A Delsarte–Yudin test of the axes through the tensor product of simplices with 4 and 7 vertices as a ground state of 1/r⁴ on ℝP¹⁷

N = 28 undirected axes in ℝ¹⁸ act as classical particles. Two at an angle θ have the distance r = sin θ. The energy E sums 1/r⁴ over all 378 pairs, and E₀ is its minimum. The candidate is the axes through the tensor products of unit vectors to the vertices of regular simplices of 4 and 7 points.

Bounds are rounded outwards (lower ones down, upper ones up). Unlike other decimals, differences from a bound (also as percentages) use its printed value.

Inner products multiply. Changing a factor contributes −1/3 and −1/6 respectively, in 3 and 6 ways. For axes these inner products are squared.

With t = cos²θ, a pair has f(t) = 1/(1 − t)². The zonal polynomials of ℝP¹⁷ are P₁ = (18t − 1)/17, P₂ = (440t² − 120t + 3)/323, P₃ = (4576t³ − 2640t² + 330t − 5)/2261, P₄ = (24960t⁴ − 23296t³ + 6240t² − 480t + 5)/7429, P₅ = (226304t⁵ − 299520t⁴ + 131040t³ − 21840t² + 1170t − 9)/37145, … Decimals are calculated from unrounded values, and then rounded.
t | partners n | f | P₁ | P₂ | P₃ | P₄ | P₅
1/324 | 18 | 104976/104329 | −1/18 | 107/13122 | −6592/3720087 | 0.00048153 | −0.00015058
1/36 | 6 | 1296/1225 | −1/34 | 1/52326 | 232/235467 | −0.00053883 | 0.00024989
1/9 | 3 | 81/64 | 1/17 | −397/26163 | 3901/1648269 | 71/955719 | −0.00028794
So E/N = ½ Σ n f = 14.12813. The candidate's structure factors S_k = 1 + Σ n P_k are S₁ = 0, S₂ = 259336/235467, S₃ = 0.98112, S₄ = 1.0057, S₅ = 0.99793, so it's a 1-design. Any configuration's S_k are sums of squares, and for h = Σ c_k P_k,
2E/N = 28c₀ − h(1) + Σ n (f − h) + Σ_(k≥1) c_k S_k.
A bound needs h ≤ f and c₁, c₂, … ≥ 0.

Interpolating f at its own 1/324, 1/324, 1/36, 1/36, 1/9, 1/9 gives Newton coefficients 104976/104329, 2.018633, 3.140829, 4.325502, 6.213473, 8.505851, and h = 1.147951 + 3.220147 P₁ + 5.805413 P₂ + 6.926745 P₃ + 4.762498 P₄ + 1.39613 P₅. It proves E₀/N ≥ 4.441, and misses the candidate by (c₂S₂ + c₃S₃ + c₄S₄ + c₅S₅)/2 ≈ 9.69.

With S₁ = 0 the 27 partners have the mean t = 5/243, so Jensen's inequality suggests a tangent nearby. At t = 1/49, f = 2401/2304 and f′ = 117649/55296, so the tangent is h = 1.116881 + 2.009421 P₁. The slack f − h = (2401/55296)(t − 1/49)²(73 − 49t)/(1 − t)² is nonnegative on [0, 1). Hence E₀/N ≥ (28c₀ − h(1))/2 ≈ (28 × 1.116881 − 2401/768)/2, and
14.0731 ≤ E₀/N ≤ 14.1282.

These bounds differ by 0.0551, which is 4.0% of the 1.38 saved over random positions. Of the slack, 15.6% comes from t = 1/324, 1.0% from t = 1/36 and 83.4% from t = 1/9. The candidate is not a ground state: numerical descent reaches a verified E/N ≤ 14.0747, which is below the candidate's E/N by 0.0534, or 97% of the gap. So 14.0731 ≤ E₀/N ≤ 14.0747.